A sum of squares for a Heisenberg magnet on a graph of seven sites and nine bonds

Site i has spin sᵢ and spin vector Sᵢ (ħ = 1). Enclose the lowest eigenvalue E₀ of
  (a) H = 3S₁·S₂ + 2S₂·S₃ − S₂·S₄ − S₂·S₅ + 3S₂·S₆ + 3S₂·S₇ + 3S₄·S₇ + 3S₅·S₆ + 2S₆·S₇, with all spins 1/2
  (b) H = S₁·S₂ + S₂·S₃ + 2S₂·S₄ + 2S₂·S₅ + 2S₂·S₆ + 2S₂·S₇ + 2S₄·S₇ + 2S₅·S₆ + S₆·S₇, with all spins 1/2

Bounds are rounded outwards (lower ones down, upper ones up). Percentages come from the rounded numbers as printed.

(a) The aim is to write the energy as a constant plus squares A†A, whose means cannot be negative. Write [i j] for 4Sᵢ·Sⱼ. For spins ½, [i j]² = 3 − 2[i j] and [i j][j k] + [j k][i j] = 2[i k]. H is unchanged by the site permutation (4 5)(6 7). Average the ground state over the group that this generates, and write ≃ between operators that then have equal means. Let K = 4H ≃ 3[1 2] + 2[2 3] − 2[2 4] + 6[2 6] + 6[4 7] + 2[6 7], and take
  A₁ = [3 5] + 2[3 6]
    A₁² = 15 − 2[3 5] + 4[5 6] − 8[3 6] ≃ 15 − 2[3 4] + 4[4 7] − 8[3 6]
  A₂ = 11 − 4[2 5] + 3[5 6] − [5 7]
    A₂² = 199 − 120[2 5] + 48[5 6] − 24[5 7] − 24[2 6] + 8[2 7] − 6[6 7] ≃ 199 − 120[2 4] + 48[4 7] − 24[4 6] − 16[2 6] − 6[6 7]
  A₃ = 7 + 2[1 2] + [2 3] + [2 4] + [2 6] + 2[2 7]
    A₃² = 82 + 20[1 2] + 12[2 3] + 12[2 4] + 12[2 6] + 20[2 7] + 4[1 3] + 4[1 4] + 4[1 6] + 8[1 7] + 2[3 4] + 2[3 6] + 4[3 7] + 2[4 6] + 4[4 7] + 4[6 7] ≃ 82 + 20[1 2] + 12[2 3] + 12[2 4] + 32[2 6] + 4[1 3] + 4[1 4] + 12[1 6] + 2[3 4] + 6[3 6] + 2[4 6] + 4[4 7] + 4[6 7]
  A₄ = 10 − [1 6] + [2 6] + 3[5 6] + [6 7]
    A₄² = 136 − 22[1 6] + 18[2 6] + 42[5 6] + 18[6 7] − 2[1 2] − 6[1 5] − 2[1 7] + 6[2 5] + 2[2 7] + 6[5 7] ≃ 136 − 24[1 6] + 20[2 6] + 42[4 7] + 18[6 7] − 2[1 2] − 6[1 4] + 6[2 4] + 6[4 6]
Let W = 10A₁² + 3A₂² + 14A₃² + 7A₄², and compare it with the energy term by term:
operator | coefficient in W | in 90K
[1 2] | 14·20 + 7·(−2) = 266 | 270
[2 3] | 14·12 = 168 | 180
[2 4] | 3·(−120) + 14·12 + 7·6 = −150 | −180
[2 6] | 3·(−16) + 14·32 + 7·20 = 540 | 540
[4 7] | 10·4 + 3·48 + 14·4 + 7·42 = 534 | 540
[6 7] | 3·(−6) + 14·4 + 7·18 = 164 | 180
[3 4] | 10·(−2) + 14·2 = 8 | 0
[3 6] | 10·(−8) + 14·6 = 4 | 0
[4 6] | 3·(−24) + 14·2 + 7·6 = −2 | 0
[1 3] | 14·4 = 56 | 0
[1 4] | 14·4 + 7·(−6) = 14 | 0
[1 6] | 14·12 + 7·(−24) = 0 | 0
1 | 10·15 + 3·199 + 14·82 + 7·136 = 2847 | 0
So 90K ≃ W − 2847 + 4[1 2] + 12[2 3] − 30[2 4] + 6[4 7] + 16[6 7] − 8[3 4] − 4[3 6] + 2[4 6] − 56[1 3] − 14[1 4]. As ⟨W⟩ ≥ 0 and each bracket is −3 or 1, 4E₀ ≥ (−2847 − 12 − 36 − 30 − 18 − 48 − 8 − 4 − 6 − 56 − 14)/90 = −3079/90 ≥ −34.2112.

For an upper bound, take 2a + b + c − d, where a = (1,2)(4,7)(5,6), b = (1,4)(2,7)(5,6), c = (1,5)(2,6)(4,7), d = (2,3)(4,7)(5,6) are products of singlets (↑↓ − ↓↑)/√2, with the free spin up. Between two of them, Sᵢ·Sⱼ is −3/4 or 3/4 times the overlap if their bonds link i to j in an odd or even number of steps, and otherwise 0. So
  ⟨a|H|a⟩ = (3/4)(−3 − 3 − 3) = −27/4
  ⟨a|b⟩ = 1/2, ⟨a|H|b⟩ = (3/8)(−3 − 1 − 3 − 3 − 3) = −39/8
  ⟨a|c⟩ = 1/2, ⟨a|H|c⟩ = (3/8)(−3 − 1 − 3 − 3 − 3) = −39/8
  ⟨a|d⟩ = −1/2, ⟨a|H|d⟩ = (−3/8)(−3 − 2 − 3 − 3) = 33/8
  ⟨b|H|b⟩ = (3/4)(−3 − 3) = −9/2
  ⟨b|c⟩ = 1/4, ⟨b|H|c⟩ = (3/16)(−3 − 1 − 1 − 3 − 3 − 3 − 3 + 2) = −45/16
  ⟨b|d⟩ = −1/4, ⟨b|H|d⟩ = (−3/16)(−3 − 2 − 1 − 3 − 3 − 3) = 45/16
  ⟨c|H|c⟩ = (3/4)(−3 − 3) = −9/2
  ⟨c|d⟩ = −1/4, ⟨c|H|d⟩ = (−3/16)(−3 − 2 − 1 − 3 − 3 − 3) = 45/16
  ⟨d|H|d⟩ = (3/4)(−2 − 3 − 3) = −6
and ⟨H⟩ = [4·(−27/4) + 4·(−39/8) + 4·(−39/8) − 4·(33/8) − 9/2 + 2·(−45/16) − 2·(45/16) − 9/2 − 2·(45/16) − 6]/[4 + 4·(1/2) + 4·(1/2) − 4·(−1/2) + 1 + 2·(1/4) − 2·(−1/4) + 1 − 2·(−1/4) + 1] = −915/116 ≤ −7.8879.

Hence −8.5528 ≤ E₀ ≤ −7.8879, a gap of 8.4% of the trial energy's depth below the spectrum's mean (at 0). Numerically (uncertified) E₀ ≈ −8.0013, so the lower bound has 83% of the slack.

(b) H is unchanged by the site permutations (1 3) and (4 5)(6 7). Average the ground state over the group that these generate, and write ≃ between operators that then have equal means. Let K = 4H ≃ 2[1 2] + 4[2 4] + 4[2 6] + 4[4 7] + [6 7], and take
  A₁ = 2[4 5] + 3[4 6]
    A₁² = 39 − 8[4 5] + 12[5 6] − 18[4 6] ≃ 39 − 8[4 5] + 12[4 7] − 18[4 6]
  A₂ = 4 + [1 2] + [2 3] + [2 4] + [2 5] + [2 6] + [2 7]
    A₂² = 34 + 6[1 2] + 6[2 3] + 6[2 4] + 6[2 5] + 6[2 6] + 6[2 7] + 2[1 3] + 2[1 4] + 2[1 5] + 2[1 6] + 2[1 7] + 2[3 4] + 2[3 5] + 2[3 6] + 2[3 7] + 2[4 5] + 2[4 6] + 2[4 7] + 2[5 6] + 2[5 7] + 2[6 7] ≃ 34 + 12[1 2] + 12[2 4] + 12[2 6] + 2[1 3] + 8[1 4] + 8[1 6] + 2[4 5] + 4[4 6] + 4[4 7] + 2[6 7]
  A₃ = 3 + [2 5] + [2 6] + [5 6]
    A₃² = 18 + 6[2 5] + 6[2 6] + 6[5 6] ≃ 18 + 6[2 4] + 6[2 6] + 6[4 7]
  A₄ = 5 − [3 5] − [3 6] + [5 6] + [6 7]
    A₄² = 37 − 14[3 5] − 14[3 6] + 10[5 6] + 8[6 7] − 2[3 5][6 7] − 2[3 7] + 2[5 7] ≃ 37 − 14[1 4] − 16[1 6] + 10[4 7] + 8[6 7] − 2[1 4][6 7] + 2[4 6]
Let W = A₁² + 4A₂² + 8A₃² + 2A₄²:
operator | in W | in 24K
[1 2] | 4·12 = 48 | 48
[2 4] | 4·12 + 8·6 = 96 | 96
[2 6] | 4·12 + 8·6 = 96 | 96
[4 7] | 12 + 4·4 + 8·6 + 2·10 = 96 | 96
[6 7] | 4·2 + 2·8 = 24 | 24
[4 5] | −8 + 4·2 = 0 | 0
[4 6] | −18 + 4·4 + 2·2 = 2 | 0
[1 3] | 4·2 = 8 | 0
[1 4] | 4·8 + 2·(−14) = 4 | 0
[1 6] | 4·8 + 2·(−16) = 0 | 0
[1 4][6 7] | 2·(−2) = −4 | 0
1 | 39 + 4·34 + 8·18 + 2·37 = 393 | 0
So 24K ≃ W − 393 − 2[4 6] − 8[1 3] − 4[1 4] + 4[1 4][6 7]. Thus 4E₀ ≥ (−393 − 2 − 8 − 4 − 12)/24 = −419/24 ≥ −17.4584.

For an upper bound, take the state with
  S₁ + S₃ (spin 1) and S₂ coupled to spin 1/2 up, with scalar product −1 and ⟨S₁ᶻ⟩ = ⟨S₃ᶻ⟩ = 1/3, ⟨S₂ᶻ⟩ = −1/6
  the singlets S₄·S₇ = S₅·S₆ = −3/4
In a group of sites at its largest spin p, Sᵢ acts as sᵢ/p times the group's spin, and an inner bond gives sᵢsⱼ. The moments follow from a rule: if spins p and q are coupled to total spin S with Sᶻ = S, the first has the mean z component [S(S+1) + p(p+1) − q(q+1)]/(2S + 2). A bond between separate factors of the state gives ⟨Sᵢᶻ⟩⟨Sⱼᶻ⟩. This gives ⟨H⟩ = −1/2 − 1/2 + 2·(−3/4) + 2·(−3/4) = −4.

Hence −4.3646 ≤ E₀ ≤ −4, a gap of 9.1% of the trial energy's depth below the spectrum's mean (at 0). Numerically E₀ ≈ −4.0528, so the lower bound has 86% of the slack.